Weighted clusters for a compass–Heisenberg-type model on a four-coordinated trigonal net, K = (1, 1), J = 0.1

Spins 1/2 with Pauli matrices σ = (X, Y, Z) sit on an infinite four-coordinated trigonal net. Its 3D cell has three sites (A1 to A3), and A2(0,−1,0) is A2 shifted by (0,−1,0) cells. Each cell's six bonds form two symmetry classes:
class 1, K₁ = 1: x-bonds A1–A2, A1–A3, A2–A3 (making triangles)
class 2, K₂ = 1: y-bonds A1–A2(0,−1,0), A1–A3(1,0,0), A2–A3(0,0,1) (making chains)
H = Σ K σᵞᵢσᵞⱼ + J Σ σᵢ·σⱼ counts each bond once, with J = 0.1. Here γ is the bond's own axis. Bound the ground-state energy per site, e.

Bounds are rounded outwards (lower ones down, upper ones up). Unless stated otherwise, gaps and percentages come from the printed numbers.

Let k₁, k₂ be the means of ⟨σᵞσᵞ⟩ over each class and c₁, c₂ those of ⟨σ·σ⟩ over each class. Then e = k₁ + k₂ + 0.1 c₁ + 0.1 c₂. One bond is diagonal in Bell states, with levels −1.3, −0.9, 1.1, 1.1. Term by term, e ≥ −2 × 1.3 = −2.6000.

Any state bounds e from above. These repeat a unit along the given cell vectors, perhaps with commuting or disjoint gates on top, so that interval arithmetic can evaluate them on the infinite lattice.
optimized unit | repeated by | e ≤
six unentangled spins | (1,0,0) (0,1,0) (0,0,2) | −1.1333
six spins with 12 commuting gates exp(−iθSᶻSᶻ), one a bond, in local axes | (1,0,0) (0,1,0) (0,0,2) | −1.2561
two 12-site clusters | (2,0,0) (1,1,−2) (0,2,0) | −1.2520
two 12-site clusters joined by five 4-site and two 2-site gates | (2,0,0) (1,1,−2) (0,2,0) | −1.2566

For Anderson's cluster bound, spread one cell's total couplings, 3 for k₁, 3 for k₂, 0.3 for c₁ and 0.3 for c₂, over the matching terms in a cluster, to make an operator W. Averaged over its symmetry copies, ⟨W⟩ = 3e in the ground state, so e ≥ λ/3 for its lowest eigenvalue λ. The weights can be tuned, and other terms added with weights that cancel over equivalent places, since neither changes that average. These are five of 37 clusters tried with tuned weights, each the best trade-off of bound and simplicity in its size range, except IV, picked as a weaker contrast:
I, A1 with its four neighbours: A1, A2, A3, A2(0,−1,0), A3(1,0,0)
II, a class-2 bond with its six neighbours: A1, A2(0,−1,0), A3, A3(0,−1,0), A2, A1(0,−1,0), A3(1,0,0), A3(0,−1,1)
III, a class-2 bond with its six neighbours and two further sites: A1, A2(0,−1,0), A3, A3(0,−1,0), A2, A1(0,−1,0), A3(1,0,0), A3(0,−1,1), A2(0,0,−1), A1(−1,−1,0)
IV, a class-1 triangle with its six neighbours and two further sites: A1, A2, A3, A1(0,1,0), A3(0,0,1), A2(0,−1,0), A2(0,0,−1), A1(−1,0,0), A3(1,0,0), A1(0,0,−1), A3(0,−1,0)
V, A1 with its four neighbours and eight further sites: A1, A2, A3, A2(0,−1,0), A3(1,0,0), A2(1,0,0), A3(0,−1,0), A1(1,0,0), A1(0,−1,0), A2(0,0,−1), A3(0,0,1), A2(1,0,−1), A3(0,−1,1)

The table has certified lower bounds on e, with the number of free weights in brackets. The gap is from a row's best bound to the best trial state's energy, relative to that energy's magnitude, 1.2566.
cluster | sites | bonds by class | equal weights | tuned weights | added pair terms | added four-site terms | gap | seconds
I | 5 | 3+2 | −1.5513 | −1.3504 (2) | −1.3351 (4) | none free | 6.2% | <0.1
II | 8 | 6+3 | −1.5598 | −1.3170 (6) | −1.3042 (18) | not run | 3.8% | 0.3
III | 10 | 6+5 | −1.4031 | −1.3019 (8) | −1.2901 (31) | not run | 2.7% | 1
IV | 11 | 5+6 | −1.5395 | −1.3257 (8) | −1.3067 (52) | not run | 4.0% | 6
V | 13 | 9+6 | −1.5051 | −1.2858 (12) | −1.2720 (66) | not run | 1.2% | 58
On V, tuned weights close 88% of the gap from −1.5051 and added pair terms 5.6%. The 10 sites of III beat the 11 of IV by 0.0166.

Number the sites of V from 1 to 13. Each row's terms share its weight evenly.
for | terms | equal weight | mean in a ground state of that W | tuned weight
k₁ | 1–2, 1–3 | 2/3 | −0.148 | 1.273
k₁ | 2–3 | 1/3 | −0.222 | 0.208
k₁ | 4–7, 5–6 | 2/3 | 0.000 | 0.664
k₁ | 4–9, 5–8 | 2/3 | 0.000 | 0.665
k₁ | 6–8, 7–9 | 2/3 | −1.000 | 0.19
k₂ | 1–4, 1–5 | 1 | −0.950 | 2.469
k₂ | 2–11, 3–10 | 1 | −0.956 | 0.347
k₂ | 4–13, 5–12 | 1 | −0.996 | 0.184
c₁ | 1–2, 1–3 | 1/15 | −0.451 | 0.182
c₁ | 2–3 | 1/30 | −0.384 | 0.085
c₁ | 4–7, 5–6 | 1/15 | 0.000 | 0.013
c₁ | 4–9, 5–8 | 1/15 | 0.000 | 0.014
c₁ | 6–8, 7–9 | 1/15 | −3.000 | 0.006
c₂ | 1–4, 1–5 | 0.1 | −1.127 | 0.165
c₂ | 2–11, 3–10 | 0.1 | −2.817 | 0
c₂ | 4–13, 5–12 | 0.1 | −1.375 | 0.135
Equal weights let k₁ be −1.000 on 6–8 but 0.000 on the equivalent 4–7. Tuning gives these two terms the weights 0.095 and 0.33, and both means become −0.215 in a mixture of the tuned W's lowest states. With these rounded weights, interval Cholesky factorization proves W ≥ −3.8576, so e ≥ −1.2859. The table's −1.2858 comes from a separate certificate, with the weights tuned to seven decimals.

That optimum still tells apart operators that the lattice makes equivalent. Added terms equalize the sets (a), (b) and (c) in turn, each the best of up to four tried, using eight of the 54 further free weights.
set | added terms | mean just before its turn | weight
(a) | Y₂Y₆, Y₃Y₇ | −0.305 | −0.0345
(a) | Y₁₀Y₁₂, Y₁₁Y₁₃ | 0.367 | 0.0345
(b) | Z₁Z₂, Z₁Z₃ | −0.117 | 0.118
(b) | Z₂Z₃ | −0.148 | −0.02
(b) | Z₄Z₇, Z₅Z₆ | −0.110 | −0.0147
(b) | Z₅Z₈, Z₄Z₉ | −0.078 | 0.0324
(b) | Z₆Z₈, Z₇Z₉ | −0.298 | −0.1157
(c) | X₁X₈, X₁X₉ | 0.104 | −0.0085
(c) | X₃X₅, X₂X₄ | 0.101 | −0.0117
(c) | X₃X₁₁, X₂X₁₀ | 0.031 | −0.0078
(c) | X₇X₁₃, X₆X₁₂ | 0.173 | 0.028
The 16 earlier weights are now 1.3741, 0.2578, 0.6178, 0.6179, 0.1324, 2.6337, 0.2066, 0.1597, 0.059, 0.0171, 0.0877, 0.0547, 0.0815, 0.1496, −0.0003, 0.1507. With this rounding, W ≥ −3.8319, so e ≥ −1.2773, a gain of 0.0086. With unrounded weights, the three steps bring 61%, 35% and 5% of the gain (101% in all, owing to rounding). The table's −1.2720 comes from a separate certificate, with all 66 free weights tuned to seven decimals.

The best lower bound is the table's entry for V with added pair terms, whose certificate isn't printed. So −1.2720 ≤ e ≤ −1.2566, which is 0.1233 to 0.1387 below the unentangled state's −1.1333. Diagonalizing 12 sites with periods (1,0,1) (1,0,−1) (0,2,0) gives an uncertified −1.2586.
uncertified mean | optimum of cluster V | best trial state | difference × coefficient in e
k₁ | −0.2038 | −0.1786 | 0.0252
k₂ | −0.8893 | −0.9126 | −0.0233
c₁ | −0.6182 | −0.5923 | 0.0026
c₂ | −1.1697 | −1.0619 | 0.0108
The last column adds up to 0.0153, which differs from cluster V's gap of 0.0154 owing to rounding.

Retuning cluster III, without added terms, at other values of J gives these bounds, beside its uncertified means:
J | e ≥ | k₁ | k₂ | c₁ | c₂
−0.5 | −1.4339 | −0.26 | −0.56 | 0.83 | 0.41
−0.3 | −1.2375 | −0.24 | −0.77 | 0.85 | −0.12
−0.1 | −1.1358 | −0.22 | −0.89 | 0.91 | −0.61
0.3 | −1.7423 | −0.24 | −0.81 | −0.74 | −1.57
0.5 | −2.2155 | −0.24 | −0.77 | −0.75 | −1.66
0.9 | −3.1936 | −0.25 | −0.72 | −0.76 | −1.72
Used as a trial state at another J, the original ground state has energy e + (c₁ + c₂)(J − 0.1), which can't be below that row's bound. Since e ≤ −1.2566, J = 0.5 gives c₁ + c₂ ≥ (−2.2155 + 1.2566)/0.4 ≥ −2.398 and J = −0.1 gives c₁ + c₂ ≤ (−1.1358 + 1.2566)/(−0.2) ≤ −0.604.